A strict-correlation bound on the ground state of three electrons hopping on 7 sites in a row

A finite lattice model has three spin-½ electrons, at most two per site. The sites are at A 0, B 1, C 2, D 3, E 4, F 5, G 6. The gate-screened pair energy 120(1/r − 1/√(r² + 36)) is rounded to w = 100, 41, 22, 13, 9, 6 at distances r = 1, 2, 3, 4, 5, 6. A pair on one site has w = 150. A trap 5r² around D gives the rounded site energies v = A 45, B 20, C 5, D 0, E 5, F 20, G 45. With n_i counting the particles on site i, the Hamiltonian is Ĥ = T + Σ v_i n_i + W, where W is the total repulsion and T hops with amplitude −t = −50 along the bonds AB, BC, CD, DE, EF, FG. E₀ is its lowest eigenvalue.

Bounds are rounded outwards (lower ones down, upper ones up). Gaps come from the printed numbers.

The pair energies are
    A   B   C   D   E   F   G
A 150 100  41  22  13   9   6
B     150 100  41  22  13   9
C         150 100  41  22  13
D             150 100  41  22
E                 150 100  41
F                     150 100
G                         150

Upper bounds. Without hopping, the best configuration (list of occupied sites) is BDF, with repulsion 41 + 13 + 41 = 95 and site energy 40, so E₀ ≤ 135. A trial vector from diagonalizing 147 states of least |S_z| gives E₀ ≤ −66.32, with ⟨n⟩ = A 0.31, B 0.54, C 0.41, D 0.49, E 0.41, F 0.54, G 0.31 (rounding makes them total 3.01). Gaps are relative to the 201.32 that hopping gains.

Lower bounds. For any potential u, Ĥ = (T + Σ (v_i + u_i) n_i) + (W − Σ u_i n_i). The first part describes free fermions, and is at least the sum of its lowest filled levels, which are rounded down here. The second is classical, and is at least its minimum over the 77 configurations.
1. Take u = 0. The filled levels sum to −2·84.04 − 50.85 = −218.93. The classical minimum is 50, at ADG. So E₀ ≥ −168.93 (gap 51%).
2. Take u = −v, which leaves bare hopping. The filled levels sum to −2·92.39 − 70.72 = −255.50. The classical minimum is 95 + 40 = 135, at BDF. So E₀ ≥ −120.50 (gap 27%).
3. Take the mean field of the trial occupations, Σ_{j≠i} w_ij ⟨n_j⟩ + 75⟨n_i⟩, rounded and shifted: u = (0, 34, 62, 60, 62, 34, 0). The filled levels sum to −2·32.74 − 16.55 = −82.03. The classical minimum is 95 − 128 = −33, at BDF. So E₀ ≥ −115.03 (gap 24%).
4. Maximize over u, which is Kohn–Sham theory with the strictly correlated functional, and round: u = (0, 31, 55, 48, 55, 31, 0). The filled levels sum to −2·38.99 − 19.36 = −97.34. The classical minimum is 95 − 110 = −15, at ACE (tied with BDF and CEG). So E₀ ≥ −112.34 (gap 23%).

Before u is rounded, mixtures of the free ground states and of the classical minima share one density, A 0.24, B 0.51, C 0.49, D 0.51, E 0.49, F 0.51, G 0.24 (uncertified; rounding makes them total 2.99). The determinant of the filled levels is itself a trial state, with energy at most −47.6. The gap of 46.02 has two sources: the trial vector lies 12.75 above step 4's sum of levels and 33.27 above its classical minimum. Eight of the vector's likeliest configurations are
configuration | repulsion W | Σu | W − Σu above its minimum | probability
BDF | 41 + 13 + 41 = 95 | 110 | 0 | 0.118
ADF | 22 + 9 + 41 = 72 | 79 | 8 | 0.069
BDG | 41 + 9 + 22 = 72 | 79 | 8 | 0.069
BCF | 100 + 13 + 22 = 135 | 117 | 33 | 0.057
BEF | 22 + 13 + 100 = 135 | 117 | 33 | 0.057
ACF | 41 + 9 + 22 = 72 | 86 | 1 | 0.045
BEG | 22 + 9 + 41 = 72 | 86 | 1 | 0.045
BDE | 41 + 22 + 100 = 163 | 134 | 44 | 0.039

Changing the hopping, with u optimized anew and each gap relative to that hopping's gain:
t | E₀ ≥, with u = 0 | E₀ ≥, best u | E₀ ≤ | gap
2 | 52.1 | 129.03 | 132.12 | 107%
5 | 42.7 | 114.94 | 124.20 | 86%
20 | −22.1 | 40.23 | 69.77 | 45%
50 | −169.0 | −112.34 | −66.32 | 23%
200 | −930.6 | −876.47 | −818.65 | 6.1%